A spin glass with unequal bonds on the triangular tube, repeating every 21 sites

The infinite triangular tube has sites (0,0,0), (0,1,0), (0,0,1), repeated with period (1,0,0), with metric R² = x² + y² + yz + z². Spins σ = ±1 have H = −Σ J σσ′, with bonds on the pairs at R² = 1. The couplings have period (7,0,0). A cell's sites are a (0,0,0), b (1,0,0), c (2,0,0), d (3,0,0), e (4,0,0), f (5,0,0), g (6,0,0), h (0,1,0), i (1,1,0), j (2,1,0), k (3,1,0), l (4,1,0), m (5,1,0), n (6,1,0), o (0,0,1), p (1,0,1), q (2,0,1), r (3,0,1), s (4,0,1), t (5,0,1), u (6,0,1). Two letters name a bond, which may cross into the next cell. Unless listed, J = 1.

Sample 1: J = −1 on gu, hi, ls, pq, tu; J = −2 on rs; J = 2 on cd, el, ft, ij; J = −3 on op; J = 3 on ab, ag, cj, fg, jq, kr.
Sample 2: J = −1 on ij, kl, lm, st, tu; J = −2 on ah, de, es, nu; J = 2 on cd, fm, ft, gn, mt, rs; J = −3 on qr; J = 3 on ao, dk, ho, kr, ou.
Sample 3: J = −1 on ho, jk, kr, lm, ls, st; J = −2 on pq; J = 2 on bc, bp, ef, el, jq, kl, op, qr, rs; J = −3 on ah, dk, mt, nu; J = 3 on ab, cj, dr, es, fg, hn, ij, ou.
Sample 4: J = −1 on ft; J = −2 on mt; J = 2 on ef, es, fm, lm, ls; J = −3 on bc, op; J = 3 on bp, dk, dr, fg, gn, hi, ip, jk, nu.

Bound each sample's ground-state energy per cell, E₀, over all configurations of the infinite lattice.

Per cell, E = −S + 2W, where S is the sum of the strengths |J|, and W is that sum over the broken (positive) terms. A loop with a negative product of J is frustrated: it must break a bond. If such loops are weighted so that those through each term add to at most its strength, their total weight is at most W. Those tried here repeat no letter, and loops must close in the infinite lattice.

Sample 1 has S = 61. Its shortest candidates have 3 terms (els, gnu), and the best weights give W ≥ 2. Breaking es, gn in every cell would pay for these, but gives abpo no break. Allowing up to 4, 5 terms (10, 30 candidates) gives 6, 7.
The certificate puts weight 1 on abpo, abih, desr, ijqp, mnut, eftsl, gnhou. So E₀ ≥ −61 + 2·7 = −47.
Setting σ = +1 only on p, s breaks bp, es, gu, hi, ip, st, tu, so W = 7 and E₀ = −47. The shortest loops proved 29% of W. A ground state can break terms with spare strength only at zero density, and here these are ab, ag, bc, cd, cj, cq, dk, el, fg, fm, ft, ij, jk, jq, kl, kr, lm, op, qr, rs.

Sample 2 has S = 64. Its shortest candidates have 3 terms (aho, els, gnu), and the best weights give W ≥ 4. Breaking ah, el, gu in every cell would pay for these, but gives bcji no break. Allowing up to 4, 5 terms (13, 35 candidates) gives 9, 10.
The certificate puts weight 2 on aho; 1 on bcji, cdrq, efml, fgut, hnuo, jkrq, klsr, agnuo. So E₀ ≥ −64 + 2·10 = −44.
Setting σ = +1 only on c, d, j, k, r, s breaks ah, bc, cq, jq, lm, ls, nu, tu, so W = 10 and E₀ = −44. The shortest loops proved 40% of W. Strength is spare on ab, bp, cd, de, dk, es, fm, ft, gn, hi, ip, kr, mn, mt, op, ou, pq, qr, rs, st.

Sample 3 has S = 76. Its shortest candidates have 3 terms (els, fmt, gnu), and the best weights give W ≥ 3. Breaking fm, gn, ls in every cell would pay for these, but gives abih no break. Allowing up to 4, 5 terms (11, 33 candidates) gives 7, 8.
The certificate puts weight 1 on els, abih, agnh, bcqp, delk, efts, ijqp, fgunm. So E₀ ≥ −76 + 2·8 = −60.
Setting σ = +1 only on h, k, l, t, u, and reversing all spins with each step of (7,0,0), breaks ag, el, ft, gu, hi, pq, so W = 8 and E₀ = −60. The shortest loops proved 38% of W.

Sample 4 has S = 70. Its shortest candidates have 4 terms (abpo, bcji, bcqp, efts, fgut, hipo, lmts, mnut), and the best weights give W ≥ 6. Breaking ab, bi, cq, ho, st, tu in every cell would pay for these, but gives ahipo no break. Allowing up to 5, 6 terms (24, 42 candidates) gives 6, 7.
The certificate puts weight 1 on abpo, bcqp, bcji, efts, hipo, mnut, hipoun. So E₀ ≥ −70 + 2·7 = −56.
Setting σ = −1 only on a, b, h, i, o, p, t, and reversing all spins with each step of (7,0,0), breaks ij, op, pq, st, tu, so W = 7 and E₀ = −56. The shortest loops proved 86% of W.

All this took 0.2 s, with the cell's loops already listed.